Barta's bound for the XXZ model on a 9-site fragment of the face-centred cubic lattice

For 9 spins 1/2, H = Σ (−SᵢˣSⱼˣ − SᵢʸSⱼʸ − 0.5 SᵢᶻSⱼᶻ) over 16 bonds: 1–2, 1–3, 1–4, 2–3, 2–4, 3–4, 4–5, 4–7, 4–8, 5–6, 5–7, 5–8, 6–8, 7–8, 7–9, 8–9. Bound the lowest energy E with total Sᶻ = 1/2, and the step from E to the lowest energy with Sᶻ = 3/2.

Bounds are rounded outwards (lower ones down, upper ones up) unless marked “about”, and the stars' minima are rounded down. Errors and the step's range come from the printed bounds.

Every exchange element is −1/2, though the graph has odd loops, so E ≥ min Hψ/ψ for any ψ > 0 on the 126 configurations with 4 spins down. If a counts antiparallel bonds, ψ = 1 has Hψ/ψ = −2 − 0.25a. As a is at most 11 and averages 16×2×4×5/(9×8) = 80/9, −4.75 ≤ E ≤ −4.222.

Take ψ = tᵃ with t = 1.04. Exchanging an antiparallel bond's spins adds −½t^(the change in a) to the diagonal energy. The worst configuration at each a:
a | configurations | down spins of the worst | Hψ/ψ
11 | 15 | {1,4,6,7} | 0.75 − ½(3 + 5t⁻¹ + 3t⁻²) ≥ −4.541
10 | 32 | {1,4,5,8} | 0.5 − ½(3t + 5 + 2t⁻¹) ≥ −4.522
9 | 33 | {1,4,5,7} | 0.25 − ½(2t² + 5t + 2) ≥ −4.432
8 | 33 | {1,2,6,9} | −½(2t³ + 2t² + 2t + 2) ≥ −4.247
7 | 5 | {4,5,7,8} | −0.25 − ½(3t³ + 2t² + 2t) ≥ −4.059
6 | 1 | {5,6,7,9} | −0.5 − ½(2t⁴ + 4t⁻¹) ≥ −3.593
5 | 6 | {1,2,3,6} | −0.75 − ½(4t³ + t²) ≥ −3.541
3 | 1 | {1,2,3,4} | −1.25 − ½(t⁵ + 2t⁴) ≥ −3.029
So E ≥ −4.541. Raising t worsens the row a = 10, and lowering it a = 11. Numerically, those values of a hold 33% and 18% of the true state's weight.

For comparison, a star of d bonds with Sᶻ = m has its lowest level at −Δ/4 − ½√((d+1)²/4 + (Δ² − 1)m²) if |m| ≤ (d − 1)/2, where Δ = −0.5 is the zz coupling. Its polarized states, at Δd/4, lie higher. H is half the sum of the stars of 2, 3, 4, 5 and 6 bonds around every site, with the minima 0.125 − ½√(1.5² − 0.75×0.5²), 0.125 − 4/4, 0.125 − ½√(2.5² − 0.75×0.5²), 0.125 − 6/4 and 0.125 − ½√(3.5² − 0.75×0.5²), so E ≥ ½(−2×0.594 − 3×0.875 − 2×1.107 − 1.375 − 1.612) = −4.507.

The eigenvector certifies −4.29918 ≤ E ≤ −4.29917. Barta's and Rayleigh's bounds, each optimized, with parameters counted after symmetry and errors relative to that upper end:
  tᵃ (1 parameter): −4.524 (5.2%) and −4.278 (0.49%)
  a factor per bond and site (12 parameters): −4.314 (0.34%) and −4.29899 (0.0042%)
  + pairs at distance 2 (13 parameters): −4.3073 (0.19%) and −4.29915 (<0.001%)
  + all pairs (13 parameters): −4.3073 (0.19%) and −4.29915 (<0.001%)
Rayleigh's best t is about 1.110, and at its unrounded value Barta's bound is about −4.8.

With 3 spins down, such functions give [−4.0863, −4.07916]. So by them alone the step lies between −4.0863 + 4.29915 = 0.21285 and −4.07916 + 4.3073 = 0.22814. That sector's eigenvector certifies [−4.07924, −4.07923], and the two eigenvectors narrow the difference to [0.21993, 0.21995].